Interstitial ordering on the simple cubic lattice, with a hard core, V₇, V₈, V₈′ and V₉

The infinite simple cubic lattice consists of the integer points (x, y, z), with metric R² = x² + y² + z². Each site has an occupation n = 0 or 1, and H = Σ V nᵢnⱼ, counting each pair once, with couplings labelled by symmetry class. No two particles may form a pair of class 1, 2, 3, 4, 5 or 6. The particles model guest atoms in the large cages of a perovskite framework, ignoring any lower symmetry of the host.

class | R² | example | pairs per site
1 | 1 | (0,0,0) to (1,0,0) | 3
2 | 2 | (0,0,0) to (1,1,0) | 6
3 | 3 | (0,0,0) to (1,1,1) | 4
4 | 4 | (0,0,0) to (2,0,0) | 3
5 | 5 | (0,0,0) to (2,1,0) | 12
6 | 6 | (0,0,0) to (2,1,1) | 12
7 | 8 | (0,0,0) to (2,2,0) | 6
8 | 9 | (0,0,0) to (2,2,1) | 12
8′ | 9 | (0,0,0) to (3,0,0) | 3
9 | 10 | (0,0,0) to (3,1,0) | 12

Bound the least energy per site E₀ at each filling θ from 0 to close packing, for (V₇, V₈, V₈′, V₉) = (10, 9, 8, 9), (4, 3, 1, 3) and (8, −7, −1, 2).

With spatial averages θ = ⟨n⟩ and P = ⟨nᵢnⱼ⟩, the energy per site is E = 6V₇P₇ + 12V₈P₈ + 3V₈′P₈′ + 12V₉P₉. An inequality that holds in every state of a small cluster can be averaged over all the cluster's symmetry images. That makes it a linear constraint on these moments in any configuration, periodic or not. Below, a, b, c, … are the values on a cluster's sites, in order, and brackets give the classes of their pairs. Coexisting domains of two structures attain the chord between their points (θ, E). Kanamori's method proves a chord to be E₀ by writing E minus the chord as a sum of nonnegative terms.

For (10, 9, 8, 9), E = 60P₇ + 108P₈ + 24P₈′ + 108P₉. A search of periodic cells suggests these structures, with moments (θ, P₇, P₈, P₈′, P₉):
I: the empty lattice; (0, 0, 0, 0, 0); E = 0
II: particles only at (0,0,0), with periods (2,2,2), (2,−2,2), (−2,2,2) (32-site cell); (1/32, 0, 0, 0, 0); E = 0
III: particles only at (0,0,0), with periods (2,0,−2), (1,3,−1), (1,1,3) (24-site cell); (1/24, 1/144, 0, 0, 0); E = 5/12
IV: particles only at (0,0,0), with periods (2,0,−2), (0,2,−2), (1,1,3) (20-site cell); (1/20, 1/40, 0, 0, 0); E = 3/2
V: particles only at (0,0,0), with periods (2,2,0), (2,0,2), (0,2,2) (16-site cell); (1/16, 1/16, 0, 0, 0); E = 15/4

Chord I–II is exact, as E = 60P₇ + 108P₈ + 24P₈′ + 108P₉ ≥ 0.
On the 24-site cluster a (1,1,−1), b (0,0,0), c (1,0,0), d (2,0,0), e (0,1,0), f (1,1,0), g (2,1,0), k (0,2,0), l (1,2,0), m (2,2,0), o (0,0,1), p (1,0,1), r (2,0,1), s (0,1,1), t (1,1,1), u (2,1,1), v (0,2,1), w (1,2,1), β (2,2,1), γ (1,0,2), ζ (0,1,2), η (1,1,2), κ (2,1,2), ξ (1,2,2), add these lines, whose means follow the arrows:
  −(a + b + c + d + e + f + g + k + l + m + o + p + r + s + t + u + v + w + β + γ + ζ + η + κ + ξ) → −24θ
  bm + cξ + dk + eκ + gζ + lγ + oβ + rv → 8P₇
  bβ + bκ + bξ + dv + dζ + dξ + kr + kγ + kκ + mo + mγ + mζ → 12P₈
  aη → P₈′
  aγ + aζ + aκ + aξ → 4P₉
Over 50 allowed states the least sum is −1, so L₁ = 1 − 24θ + 8P₇ + 12P₈ + P₈′ + 4P₉ ≥ 0.
Chord II–III is not proved: E − (40θ − 5/3) = (5/3)L₁ + (140/3)P₇ + 88P₈ + (67/3)P₈′ + (304/3)P₉ ≥ 0 falls 5/12 short, at moments (1/24, 0, 0, 0, 0) for which no structure was found.
Chord III–IV is not proved: E − (130θ − 65/12) = (65/12)L₁ + (50/3)P₇ + 43P₈ + (223/12)P₈′ + (259/3)P₉ ≥ 0 falls 5/12 short, at moments (1/24, 0, 0, 0, 0) for which no structure was found.
Chord IV–V is exact, as E − (180θ − 15/2) = (15/2)L₁ + 18P₈ + (33/2)P₈′ + 78P₉ ≥ 0.
On the 4-site cluster a (−1,0,0), b (0,0,0), c (1,0,0), d (0,2,2) [ab, ac, bc excluded; bd in class 7; ad, cd in 8], the integer N = a+b+c−d has ⟨N⟩ = 2θ and ⟨N²⟩ = 4θ − 2P₇ − 4P₈, so N(N−1) ≥ 0 gives L₂ = θ − P₇ − 2P₈ ≥ 0.
On a (0,0,−1), b (3,0,0), c (0,1,0), d (1,2,0), e (0,0,1) [ac, ad, ae, cd, ce, de excluded; bd in 7; ab, bc, be in 9], L₃ = ⟨b(1−a)(1−c)(1−d)(1−e)⟩ = θ − P₇ − 3P₉ ≥ 0.
On a (0,−1,0), b (1,−1,0), c (−1,0,0), d (2,0,0), e (−1,1,0), f (2,1,0), g (0,2,0), k (1,2,0), add:
  a + b + c + d + e + f + g + k → 8θ
  −2(af + be + ck + dg) → −8P₇
  −2(ag + bk + cd + ef) → −8P₈′
  −2(ak + bg + cf + de) → −8P₉
Over 21 allowed states the least sum is 0, so L₄ = θ − P₇ − P₈′ − P₉ ≥ 0.
Also 1/16 − θ = (1/16)L₁ + (3/8)L₂ + (1/16)L₃ + (1/16)L₄, so V is close-packed.

A linear program at fixed θ also bounds E₀, starting from the range that the one-site moment leaves each term alone (Fréchet's inequalities). The table gives its bound at the θ of II, III, IV and V as larger clusters are admitted, and the worst gap there, relative to |E| = 15/4 of V.

θ | 1/32 | 1/24 | 1/20 | 1/16 | gap
each term alone (Fréchet) | 0 | 0 | 0 | 0 | 100%
plus L on ≤ 4 sites | 0 | 0 | 0 | 0 | 100%
plus L on ≤ 5 sites | 0 | 0 | 0 | 0 | 100%
plus L on ≤ 8 sites | 0 | 0 | 0 | 0 | 100%
plus L on ≤ 24 sites | 0 | 0 | 3/2 | 15/4 | 11%

For (4, 3, 1, 3), E = 24P₇ + 36P₈ + 3P₈′ + 36P₉. The candidates are:
I: θ = 0, E = 0
II: θ = 1/32, E = 0
VI: particles only at (0,0,0), with periods (3,0,0), (0,3,0), (1,1,3) (27-site cell); (1/27, 0, 0, 2/81, 0); E = 2/27
VII: particles only where 5x + 8y − z ≡ 0 mod 24 (24-site cell); (1/24, 0, 1/288, 1/72, 0); E = 1/6
IV: θ = 1/20, E = 3/5
V: θ = 1/16, E = 3/2

Chord I–II is exact, as E = 24P₇ + 36P₈ + 3P₈′ + 36P₉ ≥ 0.
Chord II–VI is not proved: E − ((64/5)θ − 8/15) = (8/15)L₁ + (296/15)P₇ + (148/5)P₈ + (37/15)P₈′ + (508/15)P₉ ≥ 0 falls 2/15 short.
Chord VI–VII is not proved: E − (20θ − 5/6) = (5/6)L₁ + (52/3)P₇ + 26P₈ + (13/6)P₈′ + (98/3)P₉ ≥ 0 falls 1/6 short, at moments (1/24, 0, 0, 0, 0) for which no structure was found.
Chord VII–IV is not proved: E − (52θ − 13/6) = (13/6)L₁ + (20/3)P₇ + 10P₈ + (5/6)P₈′ + (82/3)P₉ ≥ 0 falls 1/6 short, at moments (1/24, 0, 0, 0, 0) for which no structure was found.
Chord IV–V is exact, as E − (72θ − 3) = 3L₁ + 24P₉ ≥ 0.
At θ = 1/16 the linear program's bound, with Fréchet's inequalities always kept, drops from 3/2 to 0 without L₁. No other single L matters there.

For (8, −7, −1, 2), E = 48P₇ − 84P₈ − 3P₈′ + 24P₉. The candidates are:
I: θ = 0, E = 0
VIII: particles only where 6x + 5y − 2z ≡ 0 mod 20 (20-site cell); (1/20, 0, 1/60, 0, 1/120); E = −6/5
V: θ = 1/16, E = 3

On a (0,0,−1), b (−2,−2,0), c (2,−2,0), d (0,0,0), e (−2,2,0), f (2,2,0), g (0,0,1), k (0,−1,2), l (−1,0,2), m (1,0,2), o (0,1,2), add:
  b + c + e + f → 4θ
  −(bd + cd + de + df) → −4P₇
  −(ab + ac + ae + af + bg + bk + bl + cg + ck + cm + eg + el + eo + fg + fm + fo) → −16P₈
  2(ak + al + am + ao) → 8P₉
Over 192 allowed states the least sum is 0, so L₅ = θ − P₇ − 4P₈ + 2P₉ ≥ 0.
On a (0,0,−1), b (1,0,−1), c (0,1,−1), d (1,1,−1), e (0,−1,0), f (1,−1,0), g (−1,0,0), k (2,0,0), l (−1,1,0), m (2,1,0), o (0,2,0), p (1,2,0), r (0,−1,1), s (1,−1,1), t (−1,0,1), u (2,0,1), v (−1,1,1), w (2,1,1), β (0,2,1), γ (1,2,1), ζ (0,0,2), η (1,0,2), κ (0,1,2), ξ (1,1,2), add:
  a + b + c + d + e + f + g + k + l + m + o + p + r + s + t + u + v + w + β + γ + ζ + η + κ + ξ → 24θ
  −(au + aβ + bt + bγ + cr + cw + ds + dv + em + eκ + fl + fξ + gp + gη + ko + kζ + lξ + mκ + oζ + pη + rw + sv + tγ + uβ) → −24P₇
  −2(aw + aγ + bv + bβ + cs + cu + dr + dt + ew + eξ + fv + fκ + gγ + gξ + kβ + kκ + ls + lη + mr + mζ + ou + oη + pt + pζ) → −48P₈
  −2(aζ + bη + cκ + dξ + eo + fp + gk + lm + rβ + sγ + tu + vw) → −24P₈′
  −2(aη + aκ + bζ + bξ + cζ + cξ + dη + dκ + ep + eβ + fo + fγ + gm + gu + kl + kt + lw + mv + or + ps + rγ + sβ + tw + uv) → −48P₉
Over 129 allowed states the least sum is 0, so L₆ = θ − P₇ − 2P₈ − P₈′ − 2P₉ ≥ 0.
Chord I–VIII is exact, as E + 24θ = 18L₅ + 6L₆ + 72P₇ + 3P₈′ ≥ 0.
On a (0,0,−1), b (1,0,−1), c (2,0,−1), d (1,1,−1), e (0,−1,0), f (1,−1,0), g (2,−1,0), k (0,0,0), l (1,0,0), m (2,0,0), o (0,1,0), p (1,1,0), r (2,1,0), s (1,2,0), t (1,−1,1), u (0,0,1), v (1,0,1), w (2,0,1), β (0,1,1), γ (1,1,1), ζ (2,1,1), η (1,0,2), add:
  −(a + b + c + d + e + f + g + k + l + m + o + p + r + s + t + u + v + w + β + γ + ζ + η) → −22θ
  aw + cu + dt + er + go + sη → 6P₇
  aζ + cβ + eζ + gβ → 4P₈
  bη + fs → 2P₈′
  aη + cη + dη + es + gs + st → 6P₉
Over 41 allowed states the least sum is −1, so L₇ = 1 − 22θ + 6P₇ + 4P₈ + 2P₈′ + 6P₉ ≥ 0.
On a (1,1,−1), b (0,0,0), c (1,0,0), d (2,0,0), e (0,1,0), f (1,1,0), g (2,1,0), k (0,2,0), l (1,2,0), m (1,−1,1), o (0,0,1), p (1,0,1), r (2,0,1), s (−1,1,1), t (0,1,1), u (1,1,1), v (2,1,1), w (0,2,1), β (1,2,1), γ (2,2,1), ζ (0,0,2), η (1,0,2), κ (0,1,2), ξ (1,1,2), π (2,1,2), ρ (1,2,2), add:
  −3(a + b + c + e + f + g + l + m + o + p + r + s + t + u + v + w + β + γ + η + κ + ξ + π + ρ) → −69θ
  3(am + as + cρ + eπ + gκ + lη + ms + oγ + rw) − (dk + dζ + kζ) → 24P₇
  3(bγ + bπ + bρ) → 9P₈
  3(aξ + mβ + sv) → 9P₈′
  3(aη + aκ + aπ + aρ + gs + lm + mw + mγ + mρ + rs + sγ + sπ) → 36P₉
Over 74 allowed states the least sum is −3, so L₈ = 1 − 23θ + 8P₇ + 3P₈ + 3P₈′ + 12P₉ ≥ 0.
Chord VIII–V is not proved: E − (336θ − 456/25) = (186/25)L₅ + (1542/25)L₆ + (72/5)L₇ + (96/25)L₈ + (459/25)P₈′ ≥ 0 falls 6/25 short, at moments (4/75, 1/75, 1/75, 0, 1/150) for which no structure was found.

The searches whose results were kept took 10 s.